Two-electron density-matrix bounds for singlet PH₂⁺, (6e, 6o)

The model geometry, chosen for the singlet, is C2v, with these bond lengths in Å: each P–H 1.44. Angle: H1–P–H2 92°. H is the Coulomb Hamiltonian of 6 electrons in the 6 natural orbitals of a ¹A₁ CASSCF/def2-SVP solution, with 5 inner orbitals (3 a₁, 1 b₁, 1 b₂) kept full. This finite model is defined by its integrals in double precision, and its lower bounds say nothing about the continuum.

Orbitals (C2v labels; main atomic weights):
1 (a₁): σ(P–H); P 3s 39%, H 1s 37%
2 (b₂): σ(P–H); P 3p 49%, H 1s 48%
3 (a₁): on P; P 3p 50%, P 3s 43%
4 (b₁): P 3pπ
5 (b₂): σ*(P–H); H 1s 49%, P 3p 49%
6 (a₁): σ*(P–H); H 1s 53%, P 3p 30%

The determinant Φ with occupations |222000⟩ lies at −341.4187 hartree. E is H's lowest singlet eigenvalue, in millihartree (mEh) from there, and −E will be called the correlation energy. How closely does each positivity condition bound E, and what does it forbid?

Energy bounds are rounded outwards (lower ones down, upper ones up). The gaps and percentages that follow come from the printed numbers, and are rounded down where marked ≥.

⟨H⟩ is linear in the one- and two-electron density matrices (the moments), so its minimum under conditions that every state obeys is a lower bound, here certified in interval arithmetic. The minimizing moments are called the optimum. With annihilators a, occupations n = a†a and their total N, ⟨B†B⟩ ≥ 0 for any linear combination B of monomials aa (D), a†a† (Q) or a†a (G). For aaa (T1) or a†aa (T2), the three-electron terms cancel in ⟨B†B + BB†⟩ ≥ 0. The moments are spin-invariant, and obey the sum rules ⟨X(N − 6)⟩ = ⟨XS_z⟩ = 0 for X = 1 or a†a. So the 6 electrons form 6 singlet and 9 triplet pairs, as do the 6 holes. The 135 distinct moments fill blocks of these sizes.
operators | A₁ | A₂ | B₁ | B₂
D, Q, spin 0 | 10 | 2 | 3 | 6
D, Q, spin 1 | 4 | 2 | 3 | 6
G, spin 0 | 14 | 4 | 6 | 12
G, spin 1 | 14 | 4 | 6 | 12
T1, spin 1/2 | 23 | 12 | 13 | 22
T1, spin 3/2 | 4 | 6 | 4 | 6
T2, spin 1/2 | 72 | 36 | 40 | 68
T2, spin 3/2 | 27 | 18 | 17 | 28

H couples Φ by V = 104 mEh to a function with occupations |220200⟩ that lies Δ = 498 above it, so those two alone reach about Δ/2 − √(V² + Δ²/4) = −21. Full CI (56 ¹A₁ functions) gives a state Ψ with the leading weights |222000⟩ 0.939, |220200⟩ 0.033, |112011⟩ 0.0068, |202020⟩ 0.0060, |211011⟩ 0.0035, |220020⟩ 0.0026 and occupations 1.984, 1.971, 1.922, 0.070, 0.031, 0.023. Ψ proves E ≤ −56.8304 and is numerically exact, so a lower bound's gap to that is its own slack. Among cheaper upper bounds, CISD (20 functions) gives −54.86, CISDT (36 functions) gives −54.94 and CISDTQ (52 functions) gives −56.8149.

In the ladder, Pauli caps each spin orbital at one electron. An eigenvalue is the least value of a condition's mean square over B with coefficients of norm 1, and the last column has those below −10⁻⁵ of the next two conditions, at each optimum.
conditions | E ≥ | gap | gap over −E | seconds | eigenvalues
D | −1661 | 1604.1696 | 2823% | 0.03 | Q −1.9, G −5.8
D+Pauli | −1126 | 1069.1696 | 1881% | 0.03 | Q −0.97, G −2.7
DQ | −94.8 | 37.9696 | 67% | 0.04 | G −0.12, T1 −0.046
DG | −67.92 | 11.0896 | 20% | 0.06 | Q −0.032, T1 −0.028
DQG | −61.35 | 4.5196 | 8.0% | 0.08 | T1 −0.0062, T2 −0.0081
DQG+T1 | −57.687 | 0.8566 | 1.5% | 0.1 | T2 −0.0013
DQG+T2 | −56.8521 | 0.0217 | 0.038% | 0.4 | –
DQG+T1+T2 | −56.8521 | 0.0217 | 0.038% | 0.5 | –

D alone lets orbital 2 [σ(P–H)] hold 2.88 electrons, and Pauli closes 33% of the D gap.

The D+Pauli optimum violates Q, for example on orbitals 1, 2 [σ(P–H)]. Take B₁ = a†₂↑a†₂↓ and B₂ = a†₁↑a†₁↓.
rounded mean of | Ψ | D+Pauli
B₁†B₁ = (1−n₂↑)(1−n₂↓) = 1 − n₂↑ − n₂↓ + n₂↑n₂↓ | 0.009 | 0.232
B₂†B₂ = (1−n₁↑)(1−n₁↓) = 1 − n₁↑ − n₁↓ + n₁↑n₁↓ | 0.004 | 0.139
B₁†B₂ = a₂↓a₂↑a†₁↑a†₁↓ = a†₁↑a†₁↓a₂↓a₂↑ | 0.005 | −1.115
In the last column the cross term's size exceeds the Cauchy–Schwarz limit √(0.232×0.139) = 0.180. For B = B₁ + B₂, ⟨B†B⟩ = 0.232 + 0.139 − 2×1.115 = −1.859, against 0.023 in Ψ. In all, Q closes 96% of the D+Pauli gap. Imposing this 2×2 block alone gives E ≥ −910, or 21% of the gain from Q. All of Q on these 2 orbitals gives E ≥ −699, or 41% of that gain.

The DQ optimum violates G, for example on orbitals 2 [σ(P–H)] and 5 [σ*(P–H)]. Take B₁ = a†₂↑a₂↓ and B₂ = a†₅↑a₅↓.
rounded mean of | Ψ | DQ
B₁†B₁ = (1−n₂↑)n₂↓ = n₂↓ − n₂↑n₂↓ | 0.005 | −0.005
B₂†B₂ = (1−n₅↑)n₅↓ = n₅↓ − n₅↑n₅↓ | 0.005 | −0.005
B₁†B₂ = a†₂↓a₂↑a†₅↑a₅↓ = a†₂↓a†₅↑a₅↓a₂↑ | 0.000 | 0.020
The last column's −0.005 for B₁ is already impossible, and the cross term makes it worse. For B = B₁ − B₂, ⟨B†B⟩ = −0.005 − 0.005 − 2×0.020 = −0.050, against 0.010 in Ψ. In all, G closes 88% of the DQ gap. Imposing this 2×2 block alone gives E ≥ −93.8, or 3.0% of the gain from G. All of G on these 2 orbitals gives E ≥ −93.8, or 3.0% of that gain.

The DG optimum violates Q, for example on orbitals 2 [σ(P–H)], 3 [on P] and 4 [P 3pπ]. Take B₁ = a†₄↑a†₄↓, B₂ = a†₃↑a†₃↓ and B₃ = a†₂↑a†₂↓.
rounded mean of | Ψ | DG
B₁†B₁ = (1−n₄↑)(1−n₄↓) = 1 − n₄↑ − n₄↓ + n₄↑n₄↓ | 0.965 | 0.957
B₂†B₂ = (1−n₃↑)(1−n₃↓) = 1 − n₃↑ − n₃↓ + n₃↑n₃↓ | 0.036 | 0.039
B₃†B₃ = (1−n₂↑)(1−n₂↓) = 1 − n₂↑ − n₂↓ + n₂↑n₂↓ | 0.009 | 0.010
B₁†B₂ = a₄↓a₄↑a†₃↑a†₃↓ = a†₃↑a†₃↓a₄↓a₄↑ | −0.179 | −0.192
B₁†B₃ = a₄↓a₄↑a†₂↑a†₂↓ = a†₂↑a†₂↓a₄↓a₄↑ | −0.005 | −0.026
B₂†B₃ = a₃↓a₃↑a†₂↑a†₂↓ = a†₂↑a†₂↓a₃↓a₃↑ | 0.005 | −0.007
For B = B₁ + 4B₂ + 3B₃, the last column gives ⟨B†B⟩ = 0.957 + 16×0.039 + 9×0.010 − 8×0.192 − 6×0.026 − 24×0.007 = −0.189, against 0.280 in Ψ. In all, Q closes 59% of the DG gap. Imposing this 3×3 block alone gives E ≥ −67.84, or 1.2% of the gain from Q. All of Q on these 3 orbitals gives E ≥ −67.84, or 1.2% of that gain.

The DQG optimum violates T1, for example on orbitals 2 [σ(P–H)], 3 [on P], 4 [P 3pπ] and 5 [σ*(P–H)]. Take B₁ = a₅↑a₄↓a₄↑, B₂ = a₅↑a₃↓a₃↑ and B₃ = a₅↑a₂↓a₂↑ (braces are anticommutators).
rounded mean of | Ψ | DQG
{B₁†, B₁} = n₄↑n₄↓n₅↑ + (1−n₄↑)(1−n₄↓)(1−n₅↑) = 1 − n₄↑ − n₄↓ − n₅↑ + n₄↑n₄↓ + n₄↑n₅↑ + n₄↓n₅↑ | 0.9507 | 0.9529
{B₂†, B₂} = n₃↑n₃↓n₅↑ + (1−n₃↑)(1−n₃↓)(1−n₅↑) | 0.0435 | 0.0380
{B₃†, B₃} = n₂↑n₂↓n₅↑ + (1−n₂↑)(1−n₂↓)(1−n₅↑) | 0.0062 | 0.0039
{B₁†, B₂} = [n₅↑ + (1−n₅↑)]a†₄↑a†₄↓a₃↓a₃↑ = a†₄↑a†₄↓a₃↓a₃↑ | −0.1789 | −0.1859
{B₁†, B₃} = [n₅↑ + (1−n₅↑)]a†₄↑a†₄↓a₂↓a₂↑ = a†₄↑a†₄↓a₂↓a₂↑ | −0.0049 | 0.0051
{B₂†, B₃} = [n₅↑ + (1−n₅↑)]a†₃↑a†₃↓a₂↓a₂↑ = a†₃↑a†₃↓a₂↓a₂↑ | 0.0054 | 0.0055
For B = B₁ + 5B₂ − 4B₃, the last column gives ⟨B†B + BB†⟩ = 0.9529 + 25×0.0380 + 16×0.0039 − 10×0.1859 − 8×0.0051 − 40×0.0055 = −0.1545, against 0.1716 in Ψ. In all, T1 closes 81% of the DQG gap. Imposing this 3×3 block alone gives E ≥ −61.20, or 4.1% of the gain from T1. All of T1 on these 4 orbitals gives E ≥ −61.01, or 9.3% of that gain.

The DQG optimum violates T2, for example on orbitals 1 [σ(P–H)] and 5, 6 [σ*(P–H)]. Take B₁ = a†₆↓a₅↑a₁↓ and B₂ = a†₅↓a₆↑a₁↓.
rounded mean of | Ψ | DQG
{B₁†, B₁} = n₁↓n₅↑(1−n₆↓) + (1−n₁↓)(1−n₅↑)n₆↓ = n₆↓ + n₁↓n₅↑ − n₁↓n₆↓ − n₅↑n₆↓ | 0.0119 | 0.0126
{B₂†, B₂} = n₁↓(1−n₅↓)n₆↑ + (1−n₁↓)n₅↓(1−n₆↑) | 0.0040 | 0.0003
{B₁†, B₂} = −[n₁↓ + (1−n₁↓)]a†₅↑a†₅↓a₆↓a₆↑ = −a†₅↑a†₅↓a₆↓a₆↑ | −0.0065 | −0.0060
In the last column the cross term's size exceeds the Cauchy–Schwarz limit √(0.0126×0.0003) = 0.0019. For B = B₁ + 2B₂, ⟨B†B + BB†⟩ = 0.0126 + 4×0.0003 − 4×0.0060 = −0.0102, against 0.0019 in Ψ. In all, T2 closes 99.5% of the DQG gap. Imposing this 2×2 block alone gives E ≥ −60.81, or 12% of the gain from T2. All of T2 on these 3 orbitals gives E ≥ −60.61, or 16% of that gain.

The DQG+T1 optimum violates T2, for example on orbitals 2 [σ(P–H)] and 4 [P 3pπ]. For B = a†₄↓a₄↑a₂↑, {B†, B} = n₂↑n₄↑(1−n₄↓) + (1−n₂↑)(1−n₄↑)n₄↓ = n₄↓ + n₂↑n₄↑ − n₂↑n₄↓ − n₄↑n₄↓ has the rounded mean 0.0000 in Ψ, but −0.0003 in that optimum. In all, T2 closes 97% of the DQG+T1 gap. Imposing this inequality alone gives E ≥ −57.670, or 2.0% of the gain from T2. All of T2 on these 2 orbitals gives E ≥ −57.670, or 2.0% of that gain.

The optima's moments, here and above, are uncertified. In this selection, n with no arrow counts both spins, and S is an orbital's spin.
rounded mean of | Ψ | DQG+T1+T2 | DQG+T1 | DQG | DQ
n₁ | 1.984 | 1.984 | 1.984 | 1.979 | 1.950
n₂ | 1.971 | 1.971 | 1.970 | 1.969 | 1.949
n₃ | 1.922 | 1.922 | 1.918 | 1.912 | 1.934
n₄ | 0.070 | 0.070 | 0.073 | 0.079 | 0.066
n₅ | 0.031 | 0.031 | 0.031 | 0.035 | 0.052
n₆ | 0.023 | 0.023 | 0.024 | 0.025 | 0.050
a†₄↑a†₄↓a₃↓a₃↑ | −0.179 | −0.179 | −0.182 | −0.186 | −0.175
a†₅↑a†₅↓a₂↓a₂↑ | −0.079 | −0.079 | −0.078 | −0.085 | −0.152
a†₆↑a†₆↓a₂↓a₂↑ | −0.050 | −0.050 | −0.051 | −0.054 | −0.087
S₅·S₆ | −0.008 | −0.008 | −0.007 | −0.006 | −0.026
S₁·S₂ | −0.005 | −0.005 | −0.005 | −0.004 | −0.013

So −56.8521 ≤ E ≤ −56.8304. CISD provably holds at least 54.86/61.35 ≥ 89.4% of the correlation energy by DQG, and 54.86/56.8521 ≥ 96.4% by DQG+T1+T2.